A particle in a polyiamond of 23 triangles

·· ▲A ·· ▲B ▼C ·· ·· ··
▲D ▼E ▲F ▼G ▲H ▼I ▲J ▼K
▼L ▲M ▼N ▲O ▼P ▲Q ▼R ··
▲S ▼T ▲U ▼V ▲W ·· ·· ··

These equilateral triangles of side 1 are joined along their common edges. Bound the lowest eigenvalue λ₁ of the continuum −∇² with hard walls. Where is the particle?

Bounds are rounded outwards (lower ones down, upper ones up), and the tabulated levels μ are rounded down. Gaps come from the printed bounds.

The area is 23√3/4, so Faber–Krahn gives λ₁ ≥ 1.824. Along the three lattice directions, chord lengths ℓ are at most (4, 4, 4) in F and N; (4, 4, 3) in G, M and O; (4, 3, 3) in H, P, T and V. Each chord costs at least π²/ℓ², |∇ψ|² is 2/3 of the three squared derivatives' sum, and no triangle, listed or not, has a smaller Σ1/ℓ² than the first, so λ₁ ≥ (2π²/3)(1/16 + 1/16 + 1/16) ≥ 1.233.

Crouzeix–Raviart functions are linear on each triangle and match only at edge midpoints. Their lowest level μ obeys μu = 16u − 4s, where s sums u over the other edges of an edge's two triangles. By Collatz–Wielandt, the largest s/u for any positive u on the 26 inner edges bounds μ from below:

edge | u | s | s/u ≤
AE | 25 | 29 + 56 = 85 | 3.400
BC | 11 | 38 | 3.455
BG | 38 | 11 + 65 + 57 = 133 | 3.500
DE | 29 | 25 + 20 + 56 = 101 | 3.483
DL | 20 | 29 + 38 = 67 | 3.350
EF | 56 | 25 + 29 + 65 + 76 = 195 | 3.483
FG | 65 | 38 + 56 + 76 + 57 = 227 | 3.493
FN | 76 | 56 + 65 + 68 + 77 = 266 | 3.500
GH | 57 | 38 + 65 + 38 + 58 = 199 | 3.492
HI | 38 | 57 + 58 + 17 = 132 | 3.474
HP | 58 | 57 + 38 + 67 + 40 = 202 | 3.483
IJ | 17 | 38 + 9 + 12 = 59 | 3.471
JK | 9 | 17 + 12 = 29 | 3.223
JR | 12 | 17 + 9 + 15 = 41 | 3.417
LM | 38 | 20 + 68 + 45 = 133 | 3.500
MN | 68 | 76 + 38 + 45 + 77 = 236 | 3.471
MT | 45 | 38 + 68 + 21 + 28 = 155 | 3.445
NO | 77 | 76 + 68 + 67 + 58 = 269 | 3.494
OP | 67 | 58 + 77 + 58 + 40 = 233 | 3.478
OV | 58 | 77 + 67 + 32 + 26 = 202 | 3.483
PQ | 40 | 58 + 67 + 15 = 140 | 3.500
QR | 15 | 12 + 40 = 52 | 3.467
ST | 21 | 45 + 28 = 73 | 3.477
TU | 28 | 45 + 21 + 32 = 98 | 3.500
UV | 32 | 58 + 28 + 26 = 112 | 3.500
VW | 26 | 58 + 32 = 90 | 3.462

So μ ≥ 16 − 4×7/2 = 2, from BG, FN, LM, PQ, TU and UV. Liu's bound 1/λ₁ ≤ 1/μ + (0.1893h)² allows for what such functions miss on triangles of side h. With h = 1 it gives λ₁ ≥ 1.866. From above, take a continuous piecewise linear ψ with these values on the lattice with h = 1/2, where dots lie on the wall:

         ·       ·   ·   ·
       ·   ·   ·   1   ·
     ·   4   ·   5   ·   ·   ·   ·   ·
   ·   7  11  13  11   7   4   2   ·
 ·   6  14  19  18  13   8   4   ·
   ·  10  17  19  14   8   4   ·
     ·  11  15  12   ·   ·   ·
   ·   4   7   8   4   ·
 ·   ·   ·   ·   ·   ·   ·

With Σψ² = 3398 and Σψψ′ = 8464 over neighbouring pairs, λ₁ ≤ 32(10194 − 8464)/(10194 + 8464) ≤ 2.968. On finer meshes, the same two methods give:

h | edges | μ | lower | upper | gap/upper | time
1/2 | 121 | 2.384 | 2.334 | 2.957 | 21% | 30 ms
1/4 | 518 | 2.5205 | 2.506 | 2.737 | 8.4% | 20 ms
1/8 | 2140 | 2.57678 | 2.573 | 2.663 | 3.4% | 40 ms
1/16 | 8696 | 2.600 | 2.599 | 2.636 | 1.4% | 0.4 s (also bounding λ₂ to λ₅)

Given λ₂ ≥ 5.26 from the last mesh, Lehmann–Goerisch with 1989 quartic functions narrows this to 2.61708 ≤ λ₁ ≤ 2.61726.

From the largest down, the probabilities in the best trial state, and in brackets those of the Crouzeix–Raviart eigenvector at h = 1 (both uncertified), are N 18.8% (15.8%), O 13.7% (13.4%), F 12.6% (12.8%), M 9.0% (7.7%), P 9.0% (9.2%), H 7.7% (7.9%), G 6.9% (8.8%), V 4.2% (4.9%), E 3.7% (4.4%), T 3.3% (3.0%), L 2.3% (1.7%), U 2.2% (1.7%) and the other eleven together 6.6% (8.7%).